Temple's bound with a proved gap for a 16-site piece of the square lattice in the Hubbard model

The sites, with one orbital each, lie on a square grid:

     1   2       3   4
 5   6   7   8   9  10
    11  12  13  14
    15  16

The 21 nearest-neighbour bonds are 1–2, 3–4, 5–6–7–8–9–10, 11–12–13–14, 15–16, 1–6, 2–7, 3–9, 4–10, 6–11, 7–12, 8–13, 9–14, 11–15 and 12–16. The Hamiltonian is H = −t Σ hᵢⱼ + U Σ nᵢ↑nᵢ↓, where hᵢⱼ = Σσ (c†ᵢσ cⱼσ + h.c.) hops along a bond. Here t = 1 and U = 2, so energies are in units of t.

With five electrons and total spin 3/2, this finite lattice model has 24,752 multiplets, with energies E₀ ≤ E₁ ≤ …. We bound E₀ from both sides, using only products of the Hamiltonian with vectors.

Bounds are rounded outwards: lower ones (including Temple's ρ) down, and upper ones (the mean energies) up. Differences and percentages come from the printed numbers.

Temple's inequality says that a state with mean energy m and variance σ² gives E₀ ≥ m − σ²/(ρ − m), provided that m < ρ ≤ E₁. It follows from ⟨(H − E₀)(H − ρ)⟩ ≥ 0. A Ritz value for E₁ is an upper bound, so it can't serve as ρ. But the repulsion is positive, so no level Eⱼ falls as U grows, and at U = 0 all are known. The one-electron levels are ±2.998, ±2.355, ±1.755, ±1.522, ±0.845, ±0.517, ±0.297 and 0 (twice). Listing their occupations from the lowest up, the free quartets begin:

level | occupations | energy
E₀ | 2111 | −11.628
E₁ | 1211 | −10.985
E₂ | 21101 | −10.951
E₃ | 21011 | −10.718
E₄ | 211001 | −10.623
E₅ | 2110001 | −10.403

So ρ = −10.985 is valid at U = 2. The trial states are Lanczos vectors grown from the free ground quartet, which has Σ⟨nᵢ↑nᵢ↓⟩ = 0.0071 + 0.0075 + 2×0.0023 + 0.0012 + 0.0010 + 0.0393 + 0.0491 + 0.0269 + 0.0174 + 0.0257 + 0.0500 + 0.0283 + 0.0052 + 0.0074 + 0.0087 = 0.2794, and so m ≈ −11.628 + 2×0.2794. The tridiagonal matrix begins with −11.07, −3.41, −3.97, −4.11, −4.22 on its diagonal and 0.90, 2.60, 2.97, 3.28 beside it. Lehmann's bound is Temple's for the vector of the same Krylov space that makes it highest. Widths are shares of the 0.123 that m gains in all.

Lanczos steps | m ≥ E₀ | σ² | ρ − m | Temple | width | Lehmann | width
0 | −11.069 | 0.805 | 0.084 | −20.7 | 7830% | −20.7 | 7830%
1 | −11.172 | 0.0889 | 0.187 | −11.65 | 389% | −11.61 | 356%
2 | −11.1868 | 0.0193 | 0.2018 | −11.283 | 78% | −11.264 | 63%
3 | −11.190 | 0.00640 | 0.205 | −11.222 | 26% | −11.213 | 19%
4 | −11.1915 | 0.00227 | 0.2065 | −11.203 | 9.3% | −11.1987 | 5.9%
6 | −11.19219 | 0.000578 | 0.20719 | −11.1950 | 2.3% | −11.1937 | 1.2%
8 | −11.19234 | 0.000150 | 0.20734 | −11.19307 | 0.59% | −11.19269 | 0.28%
10 | −11.192383 | 0.000045 | 0.207383 | −11.19260 | 0.18% | −11.192479 | 0.078%
12 | −11.192393 | 0.0000131 | 0.207393 | −11.192457 | 0.052% | −11.192421 | 0.023%

Taking E₀ ≈ −11.192393, after two steps the upper bound is off by 0.0056 and Temple's by 0.091. The inequality allows the admixed states to sit at ρ, 0.207 above E₀, while their typical excitation energy σ²/(m − E₀) is 0.0193/0.0056 ≈ 3.4. The numerical E₁ ≈ −10.598 in place of ρ would narrow Temple's last bracket by a factor of 2.87. Temple's last bound is −11.192457, and Lehmann's best gives −11.192421 ≤ E₀ ≤ −11.192393. This quartet is nondegenerate, with the next at least 0.207393 higher.